The quadrupole polarizability of a confined Coulomb centre, in two dimensions

One particle moves in the 2D continuum with H = −½∇² + V and V = 1/(1 − r)² − 1/(r(1 − r)) for r < 1, with a hard wall at r = 1. The positive function ψ = (1 − r)² solves Hψ = Eψ with E = 0, and so is the ground state. For W = r² cos 2φ, bound α = 2⟨Wψ|(H − E)⁻¹|Wψ⟩/⟨ψ|ψ⟩ from both sides, using only averages in ψ. Bounds are rounded outwards. Widths are taken from the printed bounds; other table entries, intermediate steps and diagnostics use unrounded values.

As an exception, percentages come from the printed numbers.

The density ψ² has ⟨r²⟩ = 3/28, ⟨r³⟩ = 1/21, ⟨r⁴⟩ = 1/42, ⟨r⁵⟩ = 1/77 and ⟨r⁶⟩ = 1/132. With u = rψ′/ψ, ⟨u²r²⟩ = 5/7, ⟨u²r³⟩ = 10/21 and ⟨u²r⁴⟩ = 1/3, and by parts ⟨2urᵏ⟩ = −(k + 2)⟨rᵏ⟩. The angular factor Y = cos 2φ has mean square 1/2, and −r²∇²Y = 4Y.

For a trial response Fψ, the energy above E is ½⟨|∇F|²⟩, so Hylleraas's principle reads α ≥ ⟨4FW − |∇F|²⟩. With F = f(r)Y this is (1/2)⟨4fr² − f′² − 4f²/r²⟩. The best multiple of r² gives Kirkwood's α ≥ (1/2)×(1/21)²/(6/7) = 1/756 ≈ 0.001322. Adding r³ gives the matrix [6/7, 10/21; 10/21, 13/42] and source v = (1/21, 2/77), so f = 23r²/374 − 2r³/187 and α ≥ (1/2)×(229/86394) = 229/172788 ≈ 0.0013253.

From above, take any flow J that carries the induced charge, −∇·(ψ²J) = 2ψ²W. Then ⟨4FW − |∇F|²⟩ = ⟨|J|² − |J − ∇F|²⟩, so α ≤ ⟨|J|²⟩ (Thomson's principle), with no need for a gap. For J = aY r̂ + br∇Y, any a(r) fixes 4b = 2r³ + ra′ + (1 + 2u)a, and α ≤ (1/2)⟨a² + 4b²⟩. A purely angular flow gives α ≤ (1/2)⟨r⁶⟩ = 1/264 ≈ 0.003788. For a = cr, the bound is (1/8)[1/33 − 2×(4/21)c + Bc²], with B = 4×(5/7) − 8×(3/28) = 2. At c = 2/21 it is α ≤ 59/38808 ≈ 0.001521. Two terms have B = [2, 25/21; 25/21, 11/14] and the source 4v, so a = 63r/374 − 23r²/187 and α ≤ 475/345576 ≈ 0.0013746.

With n terms on each side (powers 2, 3, 4, 5, … in f, and one lower in a):
n | ms | α ≥ | α ≤ | width/α
1 | 0.4 | 0.00132 | 0.00153 | 16%
2 | 0.7 | 0.001325 | 0.001375 | 3.8%
3 | 1 | 293/219912 | 293/219912 | 0

The bounds meet, so J = ∇F and α is exact. Kirkwood's value, 1/756, is 0.72% too low. Read backwards with the last row, Unsöld's α ≤ 2⟨W²⟩/Δ limits the gap Δ from E to this channel's spectrum to at most 17.88.